Temple and Schur bounds for Fe₄Mn as a 5-site fragment of the square lattice

Sites 1, 3, 4, 5 are Fe³⁺ (s = 5/2); site 2 is Mn³⁺ (s = 2). H = Σ J Sᵢ·Sⱼ over 5 bonds (model values, cm⁻¹):
J = 50 on 4–5
J = 40 on 1–4
J = 30 on 2–3, 2–5
J = 20 on 1–2
Bound E(S), the lowest energy of total spin S, and find the ground state's spin.

Bounds are rounded outwards (lower ones down, upper ones up), and the squared elements w and the terms of Schur's sum are rounded up. Errors and differences come from the printed numbers.

With S(…) summing spins, H is H₀ = 40 S(1,5)·S₄ + 20 S(1,3,4,5)·S₂ plus V = 10 S₂·S₃ − 20 S₂·S₄ + 10 S₂·S₅ + 10 S₄·S₅. If S(1,5), S(1,4,5) and S(1,3,4,5) have spins a, b and c, H₀ has Kambe's levels ε = −20 a(a+1) + 20 b(b+1) − 10 c(c+1) + 10 S(S+1) − 235. Piece by piece,
  10 S₅·S(2,4) ≥ −10×(5/2)×(9/2 + 1) = −137.5
  10 S₂·S₃ ≥ −10×2×(5/2 + 1) = −70
  −20 S₂·S₄ ≥ −20×2×(5/2) = −100
So V ≥ −137.5 − 70 − 100 = −307.5.

By Weyl, a sector's nth level is at least its nth ε − 307.5; ρ is this bound for n = 2. Its first Kambe state has ⟨H⟩ = η ≥ E, where each bond of V adds J × projection factors × the dot product of the groups it joins. V's squared elements w to other states follow from 6j symbols, and only nonzero ones are listed. Temple gives E ≥ η − Σw/(ρ − η) if η < ρ. The Schur complement gives E ≥ L if L < ρ and Σ w/(ε − 307.5 − L) ≤ η − L.

S = 3, 105 multiplets: (a, b, c) = (5, 5/2, 5) at ε = −840, (5, 5/2, 4) at −740, (5, 7/2, 5) at −700, (5, 5/2, 3) at −660, …
  η = −840 + 10×(1/2)×(−12) − 20×(−5/14)×(−12) + 10×(3/7)×(−12) + 10×(1/2)×(−15) = −7785/7, between −1112.1429 and −1112.1428, and ρ = −1047.5.
  To (5, 5/2, 4) at −740: w = (7×10 − 5×20 − 6×10)²×11/294 < 303.07
  To (5, 7/2, 5) at −700: w = (−2×20 − 10)²×27/49 < 1377.6
  To (4, 3/2, 4) at −640: w = 10²×121/81 < 149.39
  To (4, 5/2, 5) at −640: w = (24×10 − 35×10)²×11/7056 < 18.864
  To (5, 7/2, 4) at −600: w = (−2×20 − 10)²×1/98 < 25.511
  To (4, 5/2, 4) at −540: w = 10²×121/2646 < 4.573
  To (4, 7/2, 5) at −500: w = 10²×1/147 < 0.68028
  To (4, 7/2, 4) at −400: w = 10²×1/7938 < 0.012598
  Temple: E ≥ −1112.1429 − 1879.700878/64.6428 ≥ −1141.23.
  Schur: L = −1128.36 works, as 303.07/80.86 + 1377.6/120.86 + 149.39/180.86 + 18.864/180.86 + 25.511/220.86 + 4.573/280.86 + 0.68028/320.86 + 0.012598/420.86 ≤ 3.7481 + 11.3984 + 0.826 + 0.1044 + 0.1156 + 0.0163 + 0.0022 + 0.0001 = 16.2111 ≤ 16.2171.

S = 2, 90 multiplets: (a, b, c) = (5, 5/2, 4) at ε = −800, (5, 5/2, 3) at −720, (4, 3/2, 4) at −700, (5, 5/2, 2) at −660, …
  η = −800 + 10×(1/2)×(−10) − 20×(−5/14)×(−10) + 10×(3/7)×(−10) + 10×(1/2)×(−15) = −7275/7, between −1039.2858 and −1039.2857, and ρ = −1027.5.
  To (5, 5/2, 3) at −720: w = (7×10 − 5×20 − 6×10)²×20/343 < 472.31
  To (4, 3/2, 4) at −700: w = 10²×275/216 < 127.32
  To (5, 7/2, 4) at −660: w = (−2×20 − 10)²×825/784 < 2630.8
  To (4, 3/2, 3) at −620: w = 10²×55/56 < 98.215
  To (4, 5/2, 4) at −600: w = (4×10 − 7×10)²×275/7056 < 35.077
  To (5, 7/2, 3) at −580: w = (−2×20 − 10)²×135/5488 < 61.498
  To (4, 5/2, 3) at −520: w = 10²×220/3087 < 7.1267
  To (4, 7/2, 4) at −460: w = 10²×275/21168 < 1.2992
  To (4, 7/2, 3) at −380: w = 10²×5/16464 < 0.03037
  Temple: E ≥ −1039.2858 − 3433.67627/11.7857 ≥ −1330.63, worse than Weyl's −1107.5.
  Schur: L = −1076.25 works, as 472.31/48.75 + 127.32/68.75 + 2630.8/108.75 + 98.215/148.75 + 35.077/168.75 + 61.498/188.75 + 7.1267/248.75 + 1.2992/308.75 + 0.03037/388.75 ≤ 9.6885 + 1.852 + 24.1913 + 0.6603 + 0.2079 + 0.3259 + 0.0287 + 0.0043 + 0.0001 = 36.959 ≤ 36.9642.

S = 1, 60 multiplets: (a, b, c) = (5, 5/2, 3) at ε = −760, (5, 5/2, 2) at −700, (5, 5/2, 1) at −660, (4, 3/2, 3) at −660, …
  η = −760 + 10×(1/2)×(−8) − 20×(−5/14)×(−8) + 10×(3/7)×(−8) + 10×(1/2)×(−15) = −6765/7, between −966.429 and −966.428, and ρ = −1007.5.
  To (5, 5/2, 2) at −700: w = (7×10 − 5×20 − 6×10)²×27/490 < 446.4
  To (4, 3/2, 3) at −660: w = 10²×22/9 < 244.5
  To (5, 7/2, 3) at −620: w = (−2×20 − 10)²×75/49 < 3827
  To (4, 3/2, 2) at −600: w = 10²×22/45 < 48.89
  To (5, 7/2, 2) at −560: w = (−2×20 − 10)²×3/98 < 76.54
  To (4, 5/2, 3) at −560: w = (16×10 − 35×10)²×11/7056 < 56.28
  To (4, 5/2, 2) at −500: w = 10²×33/490 < 6.735
  To (4, 7/2, 3) at −420: w = 10²×25/1323 < 1.89
  To (4, 7/2, 2) at −360: w = 10²×1/2646 < 0.0378
  Temple fails, as η ≥ ρ.
  Schur: L = −1029.48 works, as 446.4/21.98 + 244.5/61.98 + 3827/101.98 + 48.89/121.98 + 76.54/161.98 + 56.28/161.98 + 6.735/221.98 + 1.89/301.98 + 0.0378/361.98 ≤ 20.31 + 3.945 + 37.527 + 0.401 + 0.473 + 0.348 + 0.031 + 0.007 + 0.001 = 63.043 ≤ 63.051.

S = 4, 105 multiplets: (a, b, c) = (5, 5/2, 5) at ε = −760, (5, 7/2, 6) at −740, (5, 5/2, 4) at −660, (5, 7/2, 5) at −620, …
  η = −760 + 10×(1/2)×(−8) − 20×(−5/14)×(−8) + 10×(3/7)×(−8) + 10×(1/2)×(−15) = −6765/7, between −966.4286 and −966.4285, and ρ = −1047.5.
  To (5, 7/2, 6) at −740: w = (−2×20 − 10)²×195/154 < 3165.6
  To (5, 5/2, 4) at −660: w = (7×10 − 5×20 − 6×10)²×1/14 < 578.58
  To (5, 7/2, 5) at −620: w = (−2×20 − 10)²×12/49 < 612.25
  To (4, 3/2, 4) at −560: w = 10²×77/27 < 285.19
  To (4, 5/2, 5) at −560: w = (16×10 − 35×10)²×11/7056 < 56.279
  To (4, 7/2, 6) at −540: w = 10²×65/4158 < 1.5633
  To (5, 7/2, 4) at −520: w = (−2×20 − 10)²×3/154 < 48.702
  To (4, 5/2, 4) at −460: w = 10²×11/126 < 8.7302
  To (4, 7/2, 5) at −420: w = 10²×4/1323 < 0.30235
  To (4, 7/2, 4) at −320: w = 10²×1/4158 < 0.024051
  Temple fails, as η ≥ ρ.
  Schur: L = −1078.77 works, as 3165.6/31.27 + 578.58/111.27 + 612.25/151.27 + 285.19/211.27 + 56.279/211.27 + 1.5633/231.27 + 48.702/251.27 + 8.7302/311.27 + 0.30235/351.27 + 0.024051/451.27 ≤ 101.2345 + 5.1998 + 4.0474 + 1.3499 + 0.2664 + 0.0068 + 0.1939 + 0.0281 + 0.0009 + 0.0001 = 112.3278 ≤ 112.3414. Weyl's −1067.5 is better.

Diagonalization certifies −1119.1902 ≤ E(3) ≤ −1119.1901. Errors from that upper end, relative to η − E ≈ −1112.1428 + 1119.1901 = 7.0473, with Schur and Ritz keeping the lowest Kambe states exactly:
  Weyl: ≥ −1147.5 (402%)
  Temple: ≥ −1141.23 (313%)
  1 state: ≥ −1128.36 (130%), ≤ −1112.1428 (100%)
  2 states: ≥ −1124.98 (82%), ≤ −1113.79 (77%)
  3 states: ≥ −1119.68 (7.0%), ≤ −1118.29 (13%)
  6 states: ≥ −1119.43 (3.4%), ≤ −1118.94 (3.5%)
  10 states: ≥ −1119.272 (1.2%), ≤ −1119.06 (1.8%)
  17 states: ≥ −1119.1950 (0.070%), ≤ −1119.1829 (0.10%)
Second-order perturbation theory, −1112.1428 − 303.07/100 − 1377.6/140 − 149.39/200 − 18.864/200 − 25.511/240 − 4.573/300 − 0.68028/340 − 0.012598/440 ≈ −1125.98, is too low by 96.3% of η − E.

For other spins Weyl gives E(0) ≥ −1027.5 from (5, 5/2, 2), E(5) ≥ −967.5 from (5, 5/2, 5), E(6) ≥ −847.5 from (5, 5/2, 5), and no less for the rest. So S = 3 is lowest, by between −1076.25 + 1119.1901 = 42.9401 and −1039.2857 + 1119.1902 = 79.9045 cm⁻¹.